Temple–Kato bounds from the top down for a quadratic-plus-quartic potential in two dimensions

(a) A particle in two dimensions has H = −∇² + V with V = r⁴/2 + r² (ħ²/2m = 1). E₀ < E₁ < … are its levels with angular momentum ℓ = 3. Starting from a crude lower bound on E₂, enclose E₁ and then E₀.
(b) As in (a), with V = 2r⁴ + r².

Bounds are rounded outwards (lower ones down, upper ones up), and energy variances are rounded up. Gaps and percentages come from the rounded numbers as printed.

(a) Writing ψ = r³e^(3iθ)f(r) makes f a radial function in 8 dimensions, with ∇²f = f″ + 7f′/r and weight r⁷.

The harmonic potential V₀ = 4r² has levels eₙ = 2(4n + 8). Since
  V − V₀ + 9/2 = r⁴/2 − 3r² + 9/2 = (1/2)(r² − 3)² ≥ 0
min–max gives E₂ ≥ 32 − 9/2 = 55/2.

Write η for a state's mean energy and σ² for its variance. For χ = (r² − 2)φ with φ = e^(−r²), (H − 21)χ = (r⁶/2 − 4r⁴ + 9r² − 6)φ. Averaging over the normalized φ², ⟨rⁿ⁺²⟩/⟨rⁿ⟩ = (n + 8)/4, so ⟨r²⟩ = 2, ⟨r⁴⟩ = 5, ⟨r⁶⟩ = 15, ⟨r⁸⟩ = 105/2, ⟨r¹⁰⟩ = 210 and ⟨r¹²⟩ = 945. Then
  ‖χ‖² = ⟨r⁴ − 4r² + 4⟩ = 5 − 8 + 4 = 1
  (χ, (H − 21)χ) = ⟨r⁸/2 − 5r⁶ + 17r⁴ − 24r² + 12⟩ = 105/4 − 75 + 85 − 48 + 12 = 1/4
  ‖(H − 21)χ‖² = ⟨r¹²/4 − 4r¹⁰ + 25r⁸ − 78r⁶ + 129r⁴ − 108r² + 36⟩ = 945/4 − 840 + 2625/2 − 1170 + 645 − 216 + 36 = 15/4
so η₁ = 21 + 1/4 = 85/4 and σ₁² = 15/4 − (1/4)² = 59/16. As (H − E₁)(H − 55/2) ≥ 0, E₁ ≥ 85/4 − (59/16)/(55/2 − 85/4) = 1033/50 = 20.66.

Now E₁ ≥ 41/2 serves in Temple's inequality for the lowest level. For f = φ = e^(−r²), (H − 16)f = (r⁴/2 − 3r²)φ. With the same moments,
  (f, (H − 16)f) = ⟨r⁴/2 − 3r²⟩ = 5/2 − 6 = −7/2
  ‖(H − 16)f‖² = ⟨r⁸/4 − 3r⁶ + 9r⁴⟩ = 105/8 − 45 + 45 = 105/8
so η = 16 − 7/2 = 25/2 and σ² = 105/8 − (7/2)² = 7/8. Thus E₀ ≥ 25/2 − (7/8)/(41/2 − 25/2) = 793/64 > 12.390.

Since E₀ ≤ 25/2, also (H − 25/2)(H − E₁) ≥ 0, and χ gives Kato's E₁ ≤ 85/4 + (59/16)/(85/4 − 25/2) = 1517/70 < 21.672.

So 12.390 ≤ E₀ ≤ 12.500, a gap of 0.88% of the height above the bottom of the well. Numerically (uncertified) E₀ ≈ 12.4345. On the same scale the lower bound misses it by 0.36%, and the upper by 0.53%. The interval 20.660 ≤ E₁ ≤ 21.672, around the numerical 21.1153, is 12% of the numerical spacing.

(b) The harmonic potential V₀ = 9r² has levels eₙ = 3(4n + 8). Since
  V − V₀ + 8 = 2r⁴ − 8r² + 8 = 2(r² − 2)² ≥ 0
min–max gives E₂ ≥ 48 − 8 = 40.

For χ = (r² − 7/5)φ with φ = e^(−3r²/2), (H − 31)χ = (2r⁶ − 54r⁴/5 + 81r²/5 − 31/5)φ. Averaging over the normalized φ², ⟨rⁿ⁺²⟩/⟨rⁿ⟩ = (n + 8)/6, so ⟨r²⟩ = 4/3, ⟨r⁴⟩ = 20/9, ⟨r⁶⟩ = 40/9, ⟨r⁸⟩ = 280/27, ⟨r¹⁰⟩ = 2240/81 and ⟨r¹²⟩ = 2240/27. Then
  ‖χ‖² = ⟨r⁴ − 14r²/5 + 49/25⟩ = 20/9 − 56/15 + 49/25 = 101/225
  (χ, (H − 31)χ) = ⟨2r⁸ − 68r⁶/5 + 783r⁴/25 − 722r²/25 + 217/25⟩ = 560/27 − 544/9 + 348/5 − 2888/75 + 217/25 = 47/675
  ‖(H − 31)χ‖² = ⟨4r¹² − 216r¹⁰/5 + 4536r⁸/25 − 9368r⁶/25 + 9909r⁴/25 − 5022r²/25 + 961/25⟩ = 8960/27 − 3584/3 + 9408/5 − 74944/45 + 4404/5 − 6696/25 + 961/25 = 643/135
so η₁ = 31 + (47/675)/(101/225) = 9440/303 and σ₁² = (643/135)/(101/225) − (47/303)² < 10.6. As (H − E₁)(H − 40) ≥ 0, E₁ ≥ 9440/303 − 10.6/(40 − 9440/303) > 29.956.

Now E₁ ≥ 59/2 serves in Temple's inequality for the lowest level. For f = φ = e^(−3r²/2), (H − 24)f = (2r⁴ − 8r²)φ. With the same moments,
  (f, (H − 24)f) = ⟨2r⁴ − 8r²⟩ = 40/9 − 32/3 = −56/9
  ‖(H − 24)f‖² = ⟨4r⁸ − 32r⁶ + 64r⁴⟩ = 1120/27 − 1280/9 + 1280/9 = 1120/27
so η = 24 − 56/9 = 160/9 and σ² = 1120/27 − (56/9)² = 224/81. Thus E₀ ≥ 160/9 − (224/81)/(59/2 − 160/9) = 11104/633 > 17.541.

Since E₀ ≤ 160/9, also (H − 160/9)(H − E₁) ≥ 0, and χ gives Kato's E₁ ≤ 9440/303 + 10.6/(9440/303 − 160/9) < 31.948.

So 17.541 ≤ E₀ ≤ 17.778, a gap of 1.3% of the height above the bottom of the well. Numerically (uncertified) E₀ ≈ 17.6415. On the same scale the lower bound misses it by 0.57%, and the upper by 0.77%. The interval 29.956 ≤ E₁ ≤ 31.948, around the numerical 30.8452, is 15% of the numerical spacing.